Free energy of the Ising antiferromagnet in a field on the square lattice

The infinite square lattice has a site at each integer (x,y). Bonds join sites that differ by (1,0) or (0,1). Each site has a spin + or −, and δᵢⱼ is 1 for equal spins and 0 otherwise, while uᵢ is 1 for + and 0 for −. The Boltzmann weight has a factor (1/3)^δᵢⱼ for each bond and 5^uᵢ for each site. Up to a shift of the energy's zero, that is H = −ΣJσᵢσⱼ − hΣσᵢ with βJ = −0.549 and βh = 0.805. Bound κ = lim Z^(1/N), where Z sums these weights on a rectangle of N sites with free boundaries. The free energy per site is −kT ln κ.

Bounds are rounded outwards (lower ones down, upper ones up), and the gaps between them come from the printed numbers.

Let λₙ and μₙ be the growth factors of Z per row on an open strip and on a cylinder, with rows of n sites. Building Z column by column instead uses a matrix S that is symmetric, because the weights are mirror symmetric. Rayleigh's principle for S, with half of a strip as trial vector, gives κ^(n−m) ≥ λₙ/λₘ for odd m < n, and tr Sⁿ gives κⁿ ≤ μₙ for even n (Calkin–Wilf).

Each growth factor is the top eigenvalue of a transfer matrix T. Rows equivalent under spatial symmetry form one class. Entry (i, j) sums the weights of all rows of class j that can follow one of class i.

Strip of 1, on +, −: 3T = [5 3; 15 1], so λ₁ = 10/3 ≈ 3.3333.
Strip of 2, on ++, +−, −−: 27T = [25 90 9; 75 150 3; 225 90 1] maps (14, 24, 27) to (2753, 4731, 5337), so 2753/14 ≤ 27λ₂ ≤ 5337/27. Numerically, λ₂ ≈ 7.2978.
Cylinder of 2, joined both ways round, on ++, +−, −−: 81T = [25 270 9; 75 450 3; 225 270 1] maps (13, 22, 18) to (6427, 10929, 8883), so 8883/18 ≤ 81μ₂ ≤ 10929/22. Numerically, μ₂ ≈ 6.1301.
Strip of 3, on +++, ++−, +−+, +−−, −+−, −−−: 243T = [125 450 675 270 405 27; 375 750 2025 450 135 9; 375 1350 225 90 1215 9; 1125 2250 675 150 405 3; 1125 450 6075 270 45 3; 3375 1350 2025 90 135 1] maps (11, 18, 20, 21, 37, 27) to (44359, 72813, 80013, 84591, 149391, 108837), so 80013/20 ≤ 243λ₃ ≤ 72813/18. Numerically, λ₃ ≈ 16.559.
Cylinder of 3, on +++, ++−, +−−, −−−: 729T = [125 2025 1215 27; 375 4275 1485 9; 1125 7425 855 3; 3375 6075 405 1] maps (17, 29, 41, 38) to (111691, 191577, 269619, 250193), so 111691/17 ≤ 729μ₃ ≤ 191577/29. Numerically, μ₃ ≈ 9.0485.
Cylinder of 4, on ++++, +++−, ++−−, +−+−, +−−−, −−−−: 6561T = [625 13500 8100 36450 4860 81; 1875 31500 13500 60750 4860 27; 5625 67500 22500 36450 2700 9; 5625 67500 8100 166050 2700 9; 16875 121500 13500 60750 1260 3; 50625 121500 8100 36450 540 1] maps (14, 24, 22, 58, 35, 30) to (2797580, 4773660, 4402620, 11602620, 7016940, 5935980), so 5935980/30 ≤ 6561μ₄ ≤ 7016940/35. Numerically, μ₄ ≈ 30.465.

Each eigenvalue lies between a Rayleigh quotient and the largest ratio (Tv)ᵢ/vᵢ of a positive vector (Collatz–Wielandt), and what follows uses those enclosures unrounded, or the exact values. The table skips some odd n, takes the best m, and gives the least gap so far in ln κ over the estimated entropy, Δ ≈ 0.18 per site.
n | m | κ ≥ | κ ≤ | gap/Δ | time
2 | 1 | 2.1893 | 2.4760 | 68% | <0.01 s
3 | 1 | 2.2288 | – | 58% | <0.01 s
4 | 3 | 2.2813 | 2.3494 | 16% | <0.01 s
5 | 3 | 2.2866 | – | 15% | <0.01 s
6 | 5 | 2.2982 | 2.3305 | 7.8% | <0.01 s
8 | 7 | 2.3062 | 2.3250 | 4.5% | <0.01 s
10 | 9 | 2.3111 | 2.3229 | 2.8% | <0.01 s
12 | 11 | 2.3143 | 2.3220 | 1.8% | 0.04 s
14 | 13 | 2.3165 | 2.3216 | 1.2% | 0.2 s
16 | 15 | 2.3180 | 2.3214 | 0.81% | 0.6 s

Parity matters here: μ₃^(1/3) = 2.084 is below κ.

Altogether 0.8407 ≤ ln κ ≤ 0.8422. With all weights raised to the powers 1 ∓ 0.1, μ₁₆ gives κ ≤ 2.1815 and κ ≤ 2.4885. As ln κ is convex in that power, chords to κ ≥ 2.3180 bound its slope, the mean log weight per site: 0.60 ≤ ⟨ln w⟩ ≤ 0.71. So the entropy has 0.13 ≤ ln κ − ⟨ln w⟩ ≤ 0.25.